Particular solutions in a convex hexagon

The vertices are A(0, 0), B(6, 4), C(8, 7), D(6, 8), E(4, 8) and F(2, 7), anticlockwise. Enclose the lowest eigenvalues of the continuum −∇² with hard walls.

Bounds are rounded outwards (lower ones down, upper ones up), and the relative error ε is rounded up.

In polar coordinates about a corner, with θ = 0 on the next side and continuous across the polygon, write [ν] = J_ν(0.882r) sin νθ. If ν is a multiple of 180°/angle, this vanishes on both adjacent sides. The sum u of the terms below solves −∇²u = 0.882²u exactly, and is fitted to be small on the walls. Every fit starts from an accurate finite-element estimate of the level.

corner | angle | terms | r, θ at (4, 5.5) | value there
A | 40.36° | −1.96[4.459] | 6.801, 20.3° | −0.7537
B | 157.38° | 0.99[1.144] − 0.47[2.287] − 1.64[3.431] − 1.73[4.575] | 2.500, 86.8° | 0.7142
C | 82.87° | −2.01[2.172] + 0.21[4.344] | 4.272, 47.1° | −0.8815
D | 153.43° | 0.7[1.173] − 0.73[2.346] − 0.58[3.519] | 3.202, 51.3° | 0.0136
E | 153.43° | 1.2[1.173] + 0.97[2.346] − 0.38[3.519] | 2.500, 63.4° | 0.8186
F | 132.51° | 2.1[1.358] − 0.06[2.717] + 0.95[4.075] | 2.500, 69.1° | 1.0882

side | u at its midpoint, corner by corner | proved bound on its size along the side
AB | 0.1440 − 0.0609 − 0.2783 + 0.1878 = −0.0074 | 0.015
BC | −0.0490 + 0.4960 − 0.3038 − 0.1490 = −0.0058 | 0.015
CD | 0.3382 − 0.5585 − 0.0653 + 0.2861 = 0.0005 | 0.013
DE | 0.0877 − 0.0790 − 0.2647 + 0.2573 = 0.0013 | 0.0042
EF | −0.2133 + 0.6754 − 0.3660 − 0.0933 = 0.0028 | 0.0067
FA | −0.2700 + 0.5176 − 0.1777 − 0.0797 = −0.0098 | 0.014

On the disc of radius 2.2 about (4, 5.5), the angular mean of u is 0.999 J₀(0.882r), whose square integrates to 0.999²π×2.2²(J₀² + J₁²), with J₀ = 0.258 and J₁ = 0.580 at the rim. So ‖u‖ ≥ 2.47. Then ε = (wall maximum)√area/‖u‖ ≤ 0.015√30/2.47 ≤ 0.034, and Moler–Payne puts a level between 0.882²/(1 ± ε), in [0.752, 0.806]. It is λ₁, since finite elements prove λ₂ ≥ 1.48. Longer sums, with the wavenumber refitted, give:

terms | relative error ε | lower | upper | time
24 | 0.0069 | 0.773 | 0.785 | 0.3 s
32 | 0.00063 | 0.77867 | 0.77966 | 0.3 s
40 | 4.0×10⁻⁵ | 0.779138 | 0.779201 | 0.3 s
48 | 8.9×10⁻⁶ | 0.779162 | 0.779177 | 0.3 s

With one corner left out and all 40 terms placed at the others, ε is 0.029 without B (ν = 1.144), 0.025 without F (ν = 1.358), 0.017 without E (ν = 1.173), 0.012 without D (ν = 1.173), 0.00029 without C (ν = 2.172) and 0.00012 without A (ν = 4.459).

Higher levels are enclosed in the same way, and numbered by finite-element bounds on their neighbours.

level | the one before ≤ | the next ≥ | ε, 48 terms | enclosure
2 | 0.780 | 2.20 | 4.0×10⁻⁵ | 1.49775 to 1.49788
3 | 1.50 | 2.47 | 0.00014 | 2.23363 to 2.23426
4 | 2.24 | 3.21 | 0.00010 | 2.50545 to 2.50596